Three-index conditions on a few orbitals: H₃GeO with Ge–H1 at 1.8 Å, (7e, 6o)

The model geometry is Cs, with these bond lengths in Å: Ge–O 1.80; Ge–H1 1.54; Ge–H2, Ge–H3 1.54. Angles: H1–Ge–H2 111°, H2–Ge–H3 111°, H1–Ge–O 111°. From there Ge–H1 is set to 1.8 Å, the pieces moving rigidly. H is the Coulomb Hamiltonian of 7 electrons in the 6 natural orbitals of a ²A″ CASSCF/cc-pVDZ solution, with 18 inner orbitals (13 a′, 5 a″) kept full. This finite model is defined by its integrals in double precision, and its lower bounds say nothing about the continuum.

Orbitals (Cs labels; main atomic weights; outer means beyond the valence shells):
1 (a′): O 2s
2 (a′): O 2p
3 (a′): σ(Ge–O); O 2p 73%, Ge 4p 17%
4 (a″): O 2p
5 (a′): σ*(Ge–O); Ge 4p 35%, Ge 4s 16%, O 2p 15%, non-valence 24%
6 (a′): outer O p

The determinant Φ with occupations |222100⟩ and unpaired spins up lies at −2151.8774 hartree. E is H's lowest doublet eigenvalue, in millihartree (mEh) from there, and −E will be called the correlation energy. On which orbitals must T1 and T2′ be imposed to mend the DQG lower bound?

Energy bounds are rounded outwards (lower ones down, upper ones up). The gaps and percentages that follow come from the printed numbers.

⟨H⟩ is linear in the one- and two-electron density matrices (the moments), so its minimum under conditions that every state obeys is a lower bound, here certified in interval arithmetic. The minimizing moments are called the optimum. With annihilators a, occupations n = a†a and their total N, ⟨B†B⟩ ≥ 0 for any linear combination B of monomials aa (D), a†a† (Q) or a†a (G). For aaa (T1) or a†aa (T2), the three-electron terms cancel in ⟨B†B + BB†⟩ ≥ 0. T2′ is ⟨B†B + CC†⟩ ≥ 0, where C is of type a†aa and B adds single annihilators to it. With S_z = S = 1/2, the sum rules are ⟨X(N↑ − 4)⟩ = ⟨X(N↓ − 3)⟩ = ⟨XS₊⟩ = 0 for X = 1 or a†a.

Full CI (95 ²A″ functions) gives a state Ψ with the leading weights |222100⟩ 0.975, |211111⟩ 0.0091, |220120⟩ 0.0084, |202102⟩ 0.0044, |221110⟩ 0.0013, |212101⟩ 0.00053 and occupations 1.999, 1.981, 1.972, 1.000, 0.029, 0.019. Ψ proves E ≤ −53.6675 and is numerically exact, so a lower bound's gap to that is its own slack. DQG gives E ≥ −55.330 in 0.5 s, a gap of 1.6625 mEh, or 3.1% of the correlation energy.

Restricted to k orbitals, T1 and T2′ are matrices with one row for each operator, or C(2k,3) + 2k C(2k,2) + 2k rows. The DQG optimum, with (uncertified) occupations 1.998, 1.975, 1.970, 1.007, 0.030, 0.020, violates them by over 10⁻⁵ on 6 of the 15 pairs, 16 of the 20 triples and 15 of the 15 quadruples of orbitals. An eigenvalue is the least value of a condition's mean square over B with coefficients of norm 1. Each line below adds the conditions on one of the most violated sets to DQG, or on all sets of a size at once, as separate matrices.
orbitals | rows | lowest eigenvalue | E ≥ | DQG gap closed
{2,6} | 32 | −0.00015 | −55.328 | 0.1%
{1,3} | 32 | −0.00008 | −55.328 | 0.1%
{1,3,5} | 116 | −0.00056 | −55.235 | 5.7%
{2,3,6} | 116 | −0.00042 | −55.308 | 1.3%
{1,2,6} | 116 | −0.00038 | −55.284 | 2.8%
{2,3,5,6} | 288 | −0.0013 | −54.863 | 28%
{1,2,5,6} | 288 | −0.00062 | −55.148 | 11%
{1,2,3,5} | 288 | −0.00060 | −55.089 | 14%
{1,3,5,6} | 288 | −0.00057 | −55.131 | 12%
all pairs | 480 | – | −55.323 | 0.4%
all triples | 2320 | – | −55.113 | 13%
all quadruples | 4320 | – | −54.537 | 48%

Now grow the best of those quadruples, 2 [O 2p], 3 [σ(Ge–O)], 5 [σ*(Ge–O)] and 6 [outer O p], by adding each time the orbital that exposes the lowest eigenvalue. The DQG optimum violates T1 on the set. Take B₁ = a₆↓a₃↓a₃↑ and B₂ = a₅↓a₃↑a₂↓ (braces are anticommutators).
rounded mean of | Ψ | DQG
{B₁†, B₁} = n₃↑n₃↓n₆↓ + (1−n₃↑)(1−n₃↓)(1−n₆↓) = 1 − n₃↑ − n₃↓ − n₆↓ + n₃↑n₃↓ + n₃↑n₆↓ + n₃↓n₆↓ | 0.01309 | 0.01334
{B₂†, B₂} = n₂↓n₃↑n₅↓ + (1−n₂↓)(1−n₃↑)(1−n₅↓) | 0.00600 | 0.00538
{B₁†, B₂} = −[n₃↑ + (1−n₃↑)]a†₃↓a†₆↓a₅↓a₂↓ = −a†₃↓a†₆↓a₅↓a₂↓ | −0.00853 | −0.00883
In the last column the cross term's size exceeds the Cauchy–Schwarz limit √(0.01334×0.00538) = 0.00847. For B = 2B₁ + 3B₂, ⟨B†B + BB†⟩ = 4×0.01334 + 9×0.00538 − 12×0.00883 = −0.00418, against 0.00400 in Ψ.
The DQG optimum violates T2′ on the set. Take B₁ = a†₆↓a₅↓a₅↑ and B₂ = a†₂↓a₅↑a₃↓.
rounded mean of | Ψ | DQG
{B₁†, B₁} = n₅↑n₅↓(1−n₆↓) + (1−n₅↑)(1−n₅↓)n₆↓ = n₆↓ + n₅↑n₅↓ − n₅↑n₆↓ − n₅↓n₆↓ | 0.0134 | 0.0139
{B₂†, B₂} = (1−n₂↓)n₃↓n₅↑ + n₂↓(1−n₃↓)(1−n₅↑) | 0.0061 | 0.0047
{B₁†, B₂} = −[n₅↑ + (1−n₅↑)]a†₂↓a†₅↓a₆↓a₃↓ = −a†₂↓a†₅↓a₆↓a₃↓ | −0.0085 | −0.0088
In the last column the cross term's size exceeds the Cauchy–Schwarz limit √(0.0139×0.0047) = 0.0081. For B = B₁ + 2B₂, ⟨B†B + BB†⟩ = 0.0139 + 4×0.0047 − 4×0.0088 = −0.0025, against 0.0038 in Ψ. With 288 rows on {2,3,5,6} (0.8 s), E ≥ −54.863: 28% of the DQG gap is closed.

Adding orbital 1 or 4 would expose an eigenvalue of −0.00071 or −0.00023, so 1 [O 2s] is next. The previous optimum violates T1 on the enlarged set. Take B₁ = a₅↓a₃↓a₁↓ and B₂ = a₆↓a₂↓a₁↓.
rounded mean of | Ψ | optimum
{B₁†, B₁} = n₁↓n₃↓n₅↓ + (1−n₁↓)(1−n₃↓)(1−n₅↓) = 1 − n₁↓ − n₃↓ − n₅↓ + n₁↓n₃↓ + n₁↓n₅↓ + n₃↓n₅↓ | 0.00039 | 0.00031
{B₂†, B₂} = n₁↓n₂↓n₆↓ + (1−n₁↓)(1−n₂↓)(1−n₆↓) | 0.00024 | −0.00003
{B₁†, B₂} = [n₁↓ + (1−n₁↓)]a†₃↓a†₅↓a₆↓a₂↓ = a†₃↓a†₅↓a₆↓a₂↓ | 0.00029 | 0.00029
The last column's −0.00003 for B₂ is already impossible, and the cross term makes it worse. For B = B₁ − B₂, ⟨B†B + BB†⟩ = 0.00031 − 0.00003 − 2×0.00029 = −0.00030, against 0.00005 in Ψ.
The previous optimum violates T2′ on the enlarged set. Take B₁ = a†₁↑a₆↓a₅↓ and B₂ = a†₁↑a₂↓a₁↓.
rounded mean of | Ψ | optimum
{B₁†, B₁} = (1−n₁↑)n₅↓n₆↓ + n₁↑(1−n₅↓)(1−n₆↓) = n₁↑ − n₁↑n₅↓ − n₁↑n₆↓ + n₅↓n₆↓ | 0.97845 | 0.97803
{B₂†, B₂} = (1−n₁↑)n₁↓n₂↓ + n₁↑(1−n₁↓)(1−n₂↓) | 0.00009 | 0.00007
{B₁†, B₂} = [(1−n₁↑) + n₁↑]a†₅↓a†₆↓a₂↓a₁↓ = a†₅↓a†₆↓a₂↓a₁↓ | −0.00557 | −0.01229
In the last column the cross term's size exceeds the Cauchy–Schwarz limit √(0.97803×0.00007) = 0.00827. For B = B₁ + 55B₂, ⟨B†B + BB†⟩ = 0.97803 + 3025×0.00007 − 110×0.01229 = −0.16212, against 0.63800 in Ψ. With 580 rows on {1,2,3,5,6} (2.6 s), E ≥ −53.907: 86% of the DQG gap is closed.

Orbital 4 [O 2p] comes last. The previous optimum violates T1 on the enlarged set. For B = a₆↑a₄↓a₄↑, {B†, B} = n₄↑n₄↓n₆↑ + (1−n₄↑)(1−n₄↓)(1−n₆↑) = 1 − n₄↑ − n₄↓ − n₆↑ + n₄↑n₄↓ + n₄↑n₆↑ + n₄↓n₆↑ has the rounded mean 0.00000 in Ψ, but −0.00008 in that optimum. With 1,024 rows on {1,2,3,4,5,6} (4.5 s), E ≥ −53.7654: 94% of the DQG gap is closed, and 0.0979 mEh (0.18% of the correlation energy) is left.

Leaving one orbital out loses part of the full gain, from DQG to T1 and T2′ on all orbitals:
orbital | occupation in Ψ | E ≥ | share of the full gain lost
1 [O 2s] | 1.999 | −54.718 | 61%
2 [O 2p] | 1.981 | −54.949 | 76%
3 [σ(Ge–O)] | 1.972 | −55.087 | 84%
4 [O 2p] | 1.000 | −53.907 | 9.1%
5 [σ*(Ge–O)] | 0.029 | −55.101 | 85%
6 [outer O p] | 0.019 | −54.890 | 72%

So 5 of the 6 orbitals, with 57% of the rows, bring 91% of what all 6 gain.